A donor with mass ratio 0.1, m = 1: finding a lower bound with a short, complete proof

An electron moves at distance r from a charge 1 fixed at the origin, and at distance ρ from the z axis. Its mass is 0.1 along z and 1 across, so throughout, the z terms of ∇² and of products of gradients are divided by 0.1. E is the lowest level with angular momentum 1 about the z axis. In the crystal's effective atomic units
  H = −∇²/2 + V, with V = −1/r.
A large variational calculation gives a computed E, which guides the searches but is not used in the proofs. The task is to prove a lower bound without a basis set, and to find an upper bound.

The configurations are 0 ≤ ρ ≤ r. The lowest state is unique and has no nodes beyond those that its symmetry forces, so it is χ times a function of r and ρ, where χ = x + iy. As ∇²χ = 0, ∇²(χf) = χΔf, where Δf = ∇²f + 2∇χ·∇f/χ. Then
  |∇r|² = 10 − 9ρ²/r², |∇ρ|² = 1, ∇r·∇ρ = ρ/r, Δr = 4/r + 9ρ²/r³, Δρ = 3/ρ.

The local energy of φ = χ exp(−S) is
  W = Hφ/φ = V + ΔS/2 − |∇S|²/2.
For any state ψ of this form, integration by parts gives ⟨ψ|H − W|ψ⟩ = ∫|∇ψ − ψ∇φ/φ|²/2 ≥ 0, so E ≥ inf W (Barta's inequality). Here S must be finite inside the region. It may have cusps, but no kink across a surface, which would add a delta function to W. To be checked by hand, the proof must be short, so allow at most 25 terms in the numerator of W minus a constant, as one fraction in r and ρ. Limits are for ε → 0⁺. Proved bounds are rounded outwards, the window comes from the printed bounds, and its percentage is rounded up.

A beam search adds simple terms to S one at a time, within that limit, with constants sized from the variational calculation. At each step it keeps up to three forms of S, judged by their gap to the computed E and the length of the numerator, and in all it tries about 90. The steps below retrace the start of the winning form, and show in hindsight that all but the last fall short of the final bound. Each new term is compared with others that are picked afterwards, from those that do clearly worse, or from the best few of those that are too long for the search.

Start with S = αr, for which
  W = (2α − 1)/r + 9αρ²/(2r³) − 5α² + 9α²ρ²/(2r²).
A search over simple configurations finds a few that bound inf W from above.
  At r = ε, ρ = 0 (at the origin, along the axis), εW tends to C₁ = 2α − 1, which must not be negative.
  At r = 5, ρ = 0 (along the axis), W is W₁ = −5α² + 2α/5 − 1/5.
So inf W ≤ W₁ + 2C₁ = −5α² + 22α/5 − 11/5 = −154/125 − (25α − 11)²/125. Whatever the coefficients, that is at most −1.2.

Some candidates for a term βf, with all the coefficients optimized (computed):
  f | terms in the numerator | best β | inf W
  ρ³/(20 + r) | 30 | no gain (meaning under about 1% of what is left to gain)
  ρ²/r | 7 | 0.14 | −0.26
  ρ²/(r(20 + r)) | 20 | 2.8 | −0.28
Another candidate within the limit, ρ, does better at this step. But the winning form has f = ρ²/r, for which Δf = 8/r + 12ρ²/r³ − 27ρ⁴/r⁵, so that S = αr + βρ²/r and
  W = (2α + 4β − 1)/r + 3(3α + 4β)ρ²/(2r³) − 27βρ⁴/(2r⁵) − 2β²ρ²/r² − 5(α − βρ²/r²)² + 9ρ²(α − βρ²/r²)²/(2r²) − 2βρ²(α − βρ²/r²)/r².
A search over simple configurations finds a few that bound inf W from above.
  At r = ε, ρ = ε (at the origin, perpendicular to the axis), εW tends to C₁ = 13α/2 − 7β/2 − 1, which must not be negative.
  At r = 5, ρ = 0 (along the axis), W is W₁ = −5α² + 2α/5 + 4β/5 − 1/5.
So inf W ≤ W₁ + 8C₁/35 = −5α² + 66α/35 − 3/7 = −1536/6125 − (175α − 33)²/6125. Whatever the coefficients, that is at most −0.25.

Some candidates for a term γf, with all the coefficients optimized (computed):
  f | terms in the numerator | best γ | inf W
  ln(30 + ρ²) | 21 | no gain
  r²ρ²/(50 + r²) | 41 | no gain
  ρ²/(3 + ρ) | 37 | no gain
  ρ² | 10 | no gain
  ρ⁴/r³ | 10 | −0.031 | −0.171
  ρ | 10 | 0.27 | −0.089
Another candidate within the limit, ln(10 + ρ), does better at this step. But the winning form has f = ρ, for which Δf = 3/ρ, so that S = αr + βρ²/r + γρ.
The winning form has one more term, ln(5 + ρ), which raises inf W to about −0.077 (computed). But no short proof is found beyond this step, so stop here.
This step's optimum has α ≈ 0.0987, β ≈ 0.0101 and γ ≈ 0.266. To leave room to round the coefficients, aim for E ≥ −0.09.

Round the coefficients to fractions one at a time, optimizing the rest again. Repeat with larger denominators, and keep the shortest proof found. With S = r/10 + ρ²/(100r) + 53ρ/200,
  ∂S/∂r = 1/10 − ρ²/(100r²)
  ∂S/∂ρ = 53/200 + ρ/(50r)
  ΔS = 12/(25r) + 51ρ²/(50r³) − 27ρ⁴/(100r⁵) + 159/(200ρ)
Multiply W + 0.09 by D = 80000r⁶ρ, which is positive, one part at a time:
  D(V + 0.09) = 7200r⁶ρ − 80000r⁵ρ
  DΔS/2 = 31800r⁶ + 19200r⁵ρ + 40800r³ρ³ − 10800rρ⁵
  D|∇S|²/2 = 4ρ(10r² − 9ρ²)(10r² − ρ²)² + 4r²ρ²(10r² − ρ²)(53r + 4ρ) + r⁴ρ(53r + 4ρ)²
    = 6809r⁶ρ + 2544r⁵ρ² − 4224r⁴ρ³ − 212r³ρ⁴ + 744r²ρ⁵ − 36ρ⁷
  N = D(W + 0.09) = 31800r⁶ − 60800r⁵ρ + 40800r³ρ³ − 10800rρ⁵ + 391r⁶ρ − 2544r⁵ρ² + 4224r⁴ρ³ + 212r³ρ⁴ − 744r²ρ⁵ + 36ρ⁷
Put r = ρ + v, with ρ ≥ 0 and v ≥ 0. Then
  N = 1000ρ⁶ − 1600ρ⁵v − 8600ρ⁴v² + 68800ρ³v³ + 173000ρ²v⁴ + 130000ρv⁵ + 31800v⁶ + 1575ρ⁷ + 5670ρ⁶v + 5661ρ⁵v² − 512ρ⁴v³ − 2631ρ³v⁴ − 198ρ²v⁵ + 391ρv⁶
Rounding each coefficient down gives N ≥ 10Q, where
  Q = 100ρ⁶ − 160ρ⁵v − 860ρ⁴v² + 6800ρ³v³ + 17000ρ²v⁴ + 13000ρv⁵ + 3100v⁶ + 150ρ⁷ + 560ρ⁶v + 560ρ⁵v² − 52ρ⁴v³ − 270ρ³v⁴ − 20ρ²v⁵ + 39ρv⁶
    = 2ρv(11ρ + 10v)(5ρ² − v²)² + 5ρ(2ρ² − 9ρv + 4v²)²(3ρ + 14v) + 2ρ²v³(9ρ − 4v)² + 37ρv⁴(2ρ − v)²/2 + 40ρ⁶ + 100ρ⁵v + 205ρ⁴v² + 1090ρ³v³ + 21800ρ²v⁴ + 11880ρv⁵ + 3100v⁶ + 150ρ⁷ + 10ρ⁶v + 60ρ⁵v² + 6ρ⁴v³ + ρv⁶/2
In the final forms, every term is a product of squares and of factors that are nonnegative in the allowed ranges, so W ≥ −0.09 everywhere, and E ≥ −0.09.

For an upper bound, try ψ = χP exp(−S), with S = αr and P a polynomial. With the parameters optimized (computed), a constant polynomial gives −0.0446. Add up to three more terms, one at a time, for as long as each closes at least 5% of the gap to the computed E and leaves the working short.
For the first of them, eight candidates are tried. The best, and a few of those that do clearly worse, would give:
  r² − ρ²: −0.0596
  r³: −0.0446
  r²: −0.0446
  r: −0.0446
Keep r² − ρ².
The other seven are tried for the next term. The best, r³, would give −0.0598, which gains too little, so it is not kept.

Take S = 2r/7 and P = 56 + r² − ρ². By the variational principle E ≤ ⟨WP² + |∇P|²/2⟩/⟨P²⟩, where ⟨X⟩ is the mean of X with weight |χ|² exp(−2S). Here
  W = V + ΔS/2 − |∇S|²/2 = −3/(7r) + 9ρ²/(7r³) − 20/49 + 18ρ²/(49r²)
  P² = 3136 + 112r² − 112ρ² + r⁴ − 2r²ρ² + ρ⁴
  |∇P|²/2 = 20r² − 20ρ²
Averaged over directions with weight |χ|², ρ² → 4r²/5, ρ⁴ → 24r⁴/35 and ρ⁶ → 64r⁶/105. The radial integral has the weight r⁴, with r from 0 to ∞. Every integrand is then a polynomial times an exponential, and ∫rⁿ exp(−kr) = n!/kⁿ⁺¹.
With the exact means, ⟨P²⟩ ≈ 6545 and ⟨WP² + |∇P|²/2⟩ ≈ −387.1, which proves E ≤ −0.0591.

Together, −0.09 ≤ E ≤ −0.0591, a window of 0.0309. The continuum for this symmetry starts at 0, so the state is bound, and the window is at most 53% of its binding energy.